Closed-walk bounds for the Kitaev model on a modulated honeycomb lattice, K = (3, 1, 2)

Spins 1/2, with their three Pauli matrices Γ, sit on an infinite honeycomb lattice with a periodic pattern of couplings. Its 2D cell has eight sites (A1 to A3, B, C1 to C3, D), and C1(−1,1) is C1 shifted by (−1,1) cells. Each cell's twelve bonds form three symmetry classes:
class 1, K₁ = 3: A1–B, A2–B, A3–B (making three-arm stars)
class 2, K₂ = 1: A1–C1, A1–C2, A2–C1(−1,1), A2–C3(0,1), A3–C2(−1,0), A3–C3 (making hexagons)
class 3, K₃ = 2: C1–D, C2–D(0,1), C3–D (making three-arm stars)
A site uses a different Γ for each of its bonds in H = Σ K ΓᵢΓⱼ. Bound the ground-state energy per site, e, without assuming a flux sector.

Bounds are rounded outwards (lower ones down, upper ones up), and any percentage after “over” down. Gaps come from the printed bounds.

Kitaev's mapping turns H into free Majorana fermions with conserved bond signs uᵢⱼ = −uⱼᵢ = ±1. For the best signs, e = −⟨|ε|⟩/2, averaged over the eigenvalues ε of Mᵢⱼ = iKuᵢⱼ. Row sums show |ε| ≤ 9. The moments μₙ = ⟨εⁿ⟩ count closed walks, and odd loops cancel against their reverses. Let w₁, w₂, w₃, w₄, w₅ be the mean product of iu around these loops, from −1 (π flux) to 1:
w₁: A1–B–A3–C3–D–C1, three hexagons a cell
w₂: A1–C1–A2(1,−1)–C3(1,0)–A3(1,0)–C2, one hexagon a cell
w₃: A1–B–A2–C3(0,1)–D(0,1)–C1(0,1)–A2(1,0)–B(1,0)–A3(1,0)–C2, three decagons a cell
w₄: A1–C1–D–C3–A3–B–A2–C3(0,1)–D(0,1)–C2, three decagons a cell
w₅: A1–B–A3–C3–D–C1–A2(1,−1)–C3(1,0)–A3(1,0)–C2, six decagons a cell
With ΣK² = 11 at A1, 27 at B, 6 at C1 and 12 at D,
  μ₂ = 45/4
  μ₄ = 1047/4
  μ₆ = 28059/4 + 162w₁ + (3/2)w₂
  μ₈ = 794775/4 + 9720w₁ + 90w₂
  μ₁₀ = 23103315/4 + 422280w₁ + (9135/2)w₂ + 2430w₃ + 1080w₄ + 540w₅

Cauchy–Schwarz gives e ≥ −√μ₂/2 ≥ −1.6771. An even polynomial that touches t = |ε| from above at 2 and 5 uses more:
  5900 + 2211t² − 68t⁴ + t⁶ − 6860t = (t − 2)²(t − 5)²(59 + 14t + t²) ≥ 0.
Averaging gives 6860⟨|ε|⟩ ≤ 39979/2 + 162w₁ + (3/2)w₂, which is at most 20153, at w₁ = 1 and w₂ = 1. So e ≥ −2879/1960 > −1.4689.

For a trial sector, take u = 1 along each bond as listed. Then w₁ = 1, w₂ = 1, w₃ = 1, w₄ = 1 and w₅ = 1, and this sector has μ₄ = 1047/4 and μ₆ = 28713/4. Hölder's inequality gives e ≤ −√(μ₂³/μ₄)/2 ≤ −1.1661, and polynomials under |ε| of degree 8, 12, 16 and 60 give −1.3083, −1.3545, −1.3878 and −1.4089. An uncertified band sum is −1.4096.

Any even polynomial above |ε| on [0, 9] bounds e from below once every loop is given its worst flux. A linear program picks one of each degree, and Sturm's theorem checks it. The last two columns describe the uncertified optimum, and like the gap they use the loop relations.
degree | loop types | e ≥ | with loop relations | relative gap to −1.4089 | touches at t | w₁, w₂, w₃, w₄
2 | 0 | −1.6771 | −1.6771 | 19% | 3.4 | –
4 | 0 | −1.6062 | −1.6062 | 14% | 3.1, 9.0 | –
6 | 2 | −1.4634 | −1.4634 | 3.9% | 1.8, 5.3 | 1, 1
8 | 2 | −1.4569 | −1.4569 | 3.4% | 1.7, 5.2, 9.0 | 1, 1
10 | 5 | −1.4227 | −1.4227 | 0.98% | 1.2, 3.5, 5.5 | 1, 1, 1, 1
12 | 9 | −1.4214 | −1.4213 | 0.88% | 1.2, 3.5, 5.5, 9.0 | 1, 1, 1, 1
14 | 22 | −1.4183 | −1.4180 | 0.65% | 1.1, 3.3, 5.0, 5.6 | 1, 1, 1, 1
16 | 39 | −1.4181 | −1.4176 | 0.62% | 1.1, 3.2, 4.8, 5.5, 9.0 | 1, 1, 1, 1
18 | 111 | −1.4163 | −1.4131 | 0.30% | 0.9, 1.9, 3.5, 5.4, 5.7 | 1, 1, 1, 1
The 6123 loop relations at degree 18 are among the linear inequalities that follow when two loops' signs fix that of a third.

The best lower bound is the table's entry for degree 18 with loop relations, from a separate polynomial that isn't printed. So −1.4131 ≤ e ≤ −1.4089. At degree 18 with the loop relations, w₁ ≤ 0.79 would force e ≥ −1.4086, so over 89% of those hexagons have zero flux; and w₂ ≤ −0.22 would force e ≥ −1.4088, so over 39% of those hexagons have zero flux; and w₃ ≤ 0.64 would force e ≥ −1.4086, so over 82% of those decagons have zero flux. The 0.0042 between the bounds is too wide for this energy argument to fix the sign of w₂. Only w₁, w₂ and w₃ were tested in this way.